Conserved strings in an Ising model with transverse fields on some sites on a triangle with three tails

Each site has a spin ½ with Pauli matrices X, Y, Z, and a string is a product of these. Find the lowest eigenvalue E₀, and the next, of
  (a) H = 4Z₁Z₂ + Z₁Z₃ + Z₁Z₄ + Z₂Z₃ + Z₂Z₅ + Z₃Z₆ − 3X₆
  (b) H = −2Z₁Z₂ − 2Z₁Z₃ − 2Z₁Z₄ − 2Z₂Z₃ − 2Z₂Z₅ − 2Z₃Z₆ − X₄ − 3X₅
  (c) H = −2Z₁Z₂ − 2Z₁Z₃ − 2Z₁Z₄ − 2Z₂Z₃ − 2Z₂Z₅ − 2Z₃Z₆ − 3X₂

Lower bounds are rounded down. Percentages come from the rounded numbers as printed.

(a) A sum Σ aP of mutually anticommuting strings squares to Σ a², so it is at least −√(Σ a²). Splitting the terms into such groups,
  −3X₆ + Z₃Z₆ ≥ −√(9 + 1) = −√10
  4Z₁Z₂ + Z₁Z₃ + Z₂Z₃ + Z₁Z₄ + Z₂Z₅ ≥ −8 (term by term)
and E₀ ≥ −8 − √10 ≥ −11.1623.

The independent strings q₁ = Z₁Z₂, q₂ = Z₁Z₃, q₃ = Z₁Z₄ and q₄ = Z₂Z₅ commute with each other and with every term, so each can be set to ±1. Since Z₁Z₂ = q₁, Z₁Z₃ = q₂, Z₁Z₄ = q₃, Z₂Z₃ = q₁q₂, Z₂Z₅ = q₄,
  H = 4q₁ + q₂ + q₃ + q₁q₂ + q₄ + Z₃Z₆ − 3X₆.
Here Z₃Z₆ and X₆ anticommute. In a sector their sum is traceless, and gives a square root with either sign.

Each row is a sector. Its lowest level is the constant, if any, minus the length of each vector of coefficients.
q₁ q₂ q₃ q₄ | constant | coefficients of Z₃Z₆, X₆ | lowest level
+ + + + | 8 | (1, −3) | 8 − √10 ≈ 4.838
+ + + − | 6 | (1, −3) | 6 − √10 ≈ 2.838
+ + − + | 6 | (1, −3) | 6 − √10 ≈ 2.838
+ + − − | 4 | (1, −3) | 4 − √10 ≈ 0.838
+ − + + | 4 | (1, −3) | 4 − √10 ≈ 0.838
+ − + − | 2 | (1, −3) | 2 − √10 ≈ −1.162
+ − − + | 2 | (1, −3) | 2 − √10 ≈ −1.162
+ − − − | 0 | (1, −3) | −√10 ≈ −3.162
− + + + | −2 | (1, −3) | −2 − √10 ≈ −5.162
− + + − | −4 | (1, −3) | −4 − √10 ≈ −7.162
− + − + | −4 | (1, −3) | −4 − √10 ≈ −7.162
− + − − | −6 | (1, −3) | −6 − √10 ≈ −9.162
− − + + | −2 | (1, −3) | −2 − √10 ≈ −5.162
− − + − | −4 | (1, −3) | −4 − √10 ≈ −7.162
− − − + | −4 | (1, −3) | −4 − √10 ≈ −7.162
− − − − | −6 | (1, −3) | −6 − √10 ≈ −9.162

Each choice of the q's and of the roots' signs holds two states. So E₀ = −6 − √10 ≈ −9.1623, with four states. The next level is −4 − √10, and the gap is 2. The first bound was 22% too low.

(b) Grouping the terms,
  −X₄ − 2Z₁Z₄ ≥ −√(1 + 4) = −√5
  −3X₅ − 2Z₂Z₅ ≥ −√(9 + 4) = −√13
  −2Z₁Z₂ − 2Z₁Z₃ − 2Z₂Z₃ − 2Z₃Z₆ ≥ −8 (term by term)
and E₀ ≥ −8 − √5 − √13 ≥ −13.8417.

The independent strings q₁ = Z₁Z₂, q₂ = Z₁Z₃ and q₃ = Z₃Z₆ commute with each other and with every term, so each can be set to ±1. Since Z₁Z₂ = q₁, Z₁Z₃ = q₂, Z₂Z₃ = q₁q₂, Z₃Z₆ = q₃,
  H = −2q₁ − 2q₂ − 2q₁q₂ − 2q₃ − 2Z₁Z₄ − X₄ − 2Z₂Z₅ − 3X₅.
Here Z₁Z₄ and X₄ anticommute, and Z₂Z₅ and X₅ anticommute, while the two groups commute. In a sector both groups and their product are traceless, so each gives a square root with either sign.

q₁ q₂ q₃ | constant | coefficients of Z₁Z₄, X₄ | coefficients of Z₂Z₅, X₅ | lowest level
+ + + | −8 | (−2, −1) | (−2, −3) | −8 − √5 − √13 ≈ −13.842
+ + − | −4 | (−2, −1) | (−2, −3) | −4 − √5 − √13 ≈ −9.842
+ − + | 0 | (−2, −1) | (−2, −3) | −√5 − √13 ≈ −5.842
+ − − | 4 | (−2, −1) | (−2, −3) | 4 − √5 − √13 ≈ −1.842
− + + | 0 | (−2, −1) | (−2, −3) | −√5 − √13 ≈ −5.842
− + − | 4 | (−2, −1) | (−2, −3) | 4 − √5 − √13 ≈ −1.842
− − + | 0 | (−2, −1) | (−2, −3) | −√5 − √13 ≈ −5.842
− − − | 4 | (−2, −1) | (−2, −3) | 4 − √5 − √13 ≈ −1.842

Each choice of the q's and of the roots' signs holds two states. So E₀ = −8 − √5 − √13 ≈ −13.8416, with two states. The next level is −4 − √5 − √13, and the gap is 4. The first bound was already exact.

(c) Grouping the terms,
  −3X₂ − 2Z₁Z₂ ≥ −√(9 + 4) = −√13
  −2Z₁Z₃ − 2Z₂Z₃ − 2Z₁Z₄ − 2Z₂Z₅ − 2Z₃Z₆ ≥ −10 (term by term)
and E₀ ≥ −10 − √13 ≥ −13.6056.

The independent strings q₁ = Z₁Z₃, q₂ = Z₁Z₄, q₃ = Z₁Z₅ and q₄ = Z₃Z₆ commute with each other and with every term, so each can be set to ±1. Since Z₂Z₃ = q₁·Z₁Z₂, Z₂Z₅ = q₃·Z₁Z₂, Z₁Z₃ = q₁, Z₁Z₄ = q₂, Z₃Z₆ = q₄,
  H = −2q₁ − 2q₂ − 2q₄ + (−2 − 2q₁ − 2q₃)Z₁Z₂ − 3X₂.
Here Z₁Z₂ and X₂ anticommute. In a sector their sum is traceless, and gives a square root with either sign.

q₁ q₂ q₃ q₄ | constant | coefficients of Z₁Z₂, X₂ | lowest level
+ + + + | −6 | (−6, −3) | −6 − 3√5 ≈ −12.708
+ + + − | −2 | (−6, −3) | −2 − 3√5 ≈ −8.708
+ + − + | −6 | (−2, −3) | −6 − √13 ≈ −9.606
+ + − − | −2 | (−2, −3) | −2 − √13 ≈ −5.606
+ − + + | −2 | (−6, −3) | −2 − 3√5 ≈ −8.708
+ − + − | 2 | (−6, −3) | 2 − 3√5 ≈ −4.708
+ − − + | −2 | (−2, −3) | −2 − √13 ≈ −5.606
+ − − − | 2 | (−2, −3) | 2 − √13 ≈ −1.606
− + + + | −2 | (−2, −3) | −2 − √13 ≈ −5.606
− + + − | 2 | (−2, −3) | 2 − √13 ≈ −1.606
− + − + | −2 | (2, −3) | −2 − √13 ≈ −5.606
− + − − | 2 | (2, −3) | 2 − √13 ≈ −1.606
− − + + | 2 | (−2, −3) | 2 − √13 ≈ −1.606
− − + − | 6 | (−2, −3) | 6 − √13 ≈ 2.394
− − − + | 2 | (2, −3) | 2 − √13 ≈ −1.606
− − − − | 6 | (2, −3) | 6 − √13 ≈ 2.394

Each choice of the q's and of the roots' signs holds two states. So E₀ = −6 − 3√5 ≈ −12.7082, with two states. The next level is −6 − √13, and the gap is 3√5 − √13 ≈ 3.1027. The first bound was 7.1% too low.